Barta and Temple with polynomials for a linear potential in a ball

(a) A particle in the unit ball, with ψ = 0 on the boundary, has H = −∇² + V with V = 20r (ħ²/2m = 1). E₀ is its lowest energy. Enclose E₀.
(b) As in (a), with V = 30r.

Bounds are rounded outwards (lower ones down, upper ones up), the second level without V is rounded down, and energy variances are rounded up. Gaps and percentages come from the rounded numbers as printed.

(a) The ground state has no node, so work among radial states. Here ∇²ψ = ψ″ + 2ψ′/r, with weight r².

If ψ > 0 inside, Barta's inequality gives E₀ ≥ inf U, where U = Hψ/ψ.

For ψ = (1 − r)(1 − r/2) = 1 − 3r/2 + r²/2, Hψ = 3/r − 3 + 20r − 30r² + 10r³, and
  r(2 − r)(U − 69/4) = 6 − 69r/2 + 229r²/4 − 20r³ = (r − 3/8)²(169/4 − 20r) + 15/256 ≥ 0
so E₀ ≥ 69/4 = 17.25.

Without V the second level of this sector is 4π² > 39. As
  V = 20r ≥ 0
H's second level is E₁ ≥ 39 = ρ. If E₁ ≥ ρ, then (H − E₀)(H − ρ) ≥ 0, so a state of mean energy η < ρ and variance σ² gives Temple's bounds η − σ²/(ρ − η) ≤ E₀ ≤ η.

For ψ = 1 − r/2 − 3r²/2 + r³, (H − 19)ψ = 1/r − 10 + 35r/2 + 37r²/2 − 49r³ + 20r⁴. Averaging over the normalized measure, ⟨rⁿ⟩ = 3/(n + 3). Then
  ‖ψ‖² = ⟨1 − r − 11r²/4 + 7r³/2 + 5r⁴/4 − 3r⁵ + r⁶⟩ = 1 − 3/4 − 33/20 + 7/4 + 15/28 − 9/8 + 1/3 = 79/840
  (ψ, (H − 19)ψ) = ⟨1/r − 21/2 + 21r + 103r²/4 − 189r³/2 + 137r⁴/4 + 82r⁵ − 79r⁶ + 20r⁷⟩ = 3/2 − 21/2 + 63/4 + 309/20 − 189/4 + 411/28 + 123/4 − 79/3 + 6 = 19/420
  ‖(H − 19)ψ‖² = ⟨1/r² − 20/r + 135 − 313r − 647r²/4 + 3335r³/2 − 7091r⁴/4 − 1113r⁵ + 3141r⁶ − 1960r⁷ + 400r⁸⟩ = 3 − 30 + 135 − 939/4 − 1941/20 + 3335/4 − 3039/4 − 3339/8 + 1047 − 588 + 1200/11 = 403/440
so η = 19 + (19/420)/(79/840) = 1539/79 and σ² = (403/440)/(79/840) − (38/79)² < 9.51. Thus E₀ ≥ 1539/79 − 9.51/(39 − 1539/79) > 18.993.

So 18.993 ≤ E₀ ≤ 19.482, a gap of 4.7% of the kinetic energy (10.3). Numerically (uncertified) E₀ ≈ 19.4342. On the same scale the lower bounds 17.250 and 18.993 miss it by 21% and 4.3%, and the upper by 0.46%.

(b) For ψ = (1 − r)(1 − r/2) = 1 − 3r/2 + r²/2, Hψ = 3/r − 3 + 30r − 45r² + 15r³, and
  r(2 − r)(U − 62/3) = 6 − 124r/3 + 242r²/3 − 30r³ = (r − 1/3)²(81/2 − 30r) + (121/6)(r − 3/11)² ≥ 0
so E₀ ≥ 62/3 > 20.66.

As
  V = 30r ≥ 0
H's second level is E₁ ≥ 39 = ρ.

For ψ = 1 − r − r²/2 + r³/2, (H − 24)ψ = 2/r − 21 + 48r − 18r² − 27r³ + 15r⁴. Averaging over the normalized measure, ⟨rⁿ⟩ = 3/(n + 3). Then
  ‖ψ‖² = ⟨1 − 2r + 2r³ − 3r⁴/4 − r⁵/2 + r⁶/4⟩ = 1 − 3/2 + 1 − 9/28 − 3/16 + 1/12 = 25/336
  (ψ, (H − 24)ψ) = ⟨2/r − 23 + 68r − 109r²/2 − 87r³/2 + 75r⁴ − 21r⁵/2 − 21r⁶ + 15r⁷/2⟩ = 3 − 23 + 51 − 327/10 − 87/4 + 225/7 − 63/16 − 7 + 9/4 = 3/560
  ‖(H − 24)ψ‖² = ⟨4/r² − 84/r + 633 − 2088r + 2952r² − 534r³ − 2898r⁴ + 2412r⁵ + 189r⁶ − 810r⁷ + 225r⁸⟩ = 12 − 126 + 633 − 1566 + 8856/5 − 267 − 1242 + 1809/2 + 63 − 243 + 675/11 = 117/110
so η = 24 + (3/560)/(25/336) = 3009/125 and σ² = (117/110)/(25/336) − (9/125)² < 14.3. Thus E₀ ≥ 3009/125 − 14.3/(39 − 3009/125) > 23.11.

So 23.11 ≤ E₀ ≤ 24.08, a gap of 9.0% of the kinetic energy (10.8). Numerically (uncertified) E₀ ≈ 23.899. On the same scale the lower bounds 20.66 and 23.11 miss it by 30% and 7.3%, and the upper by 1.7%.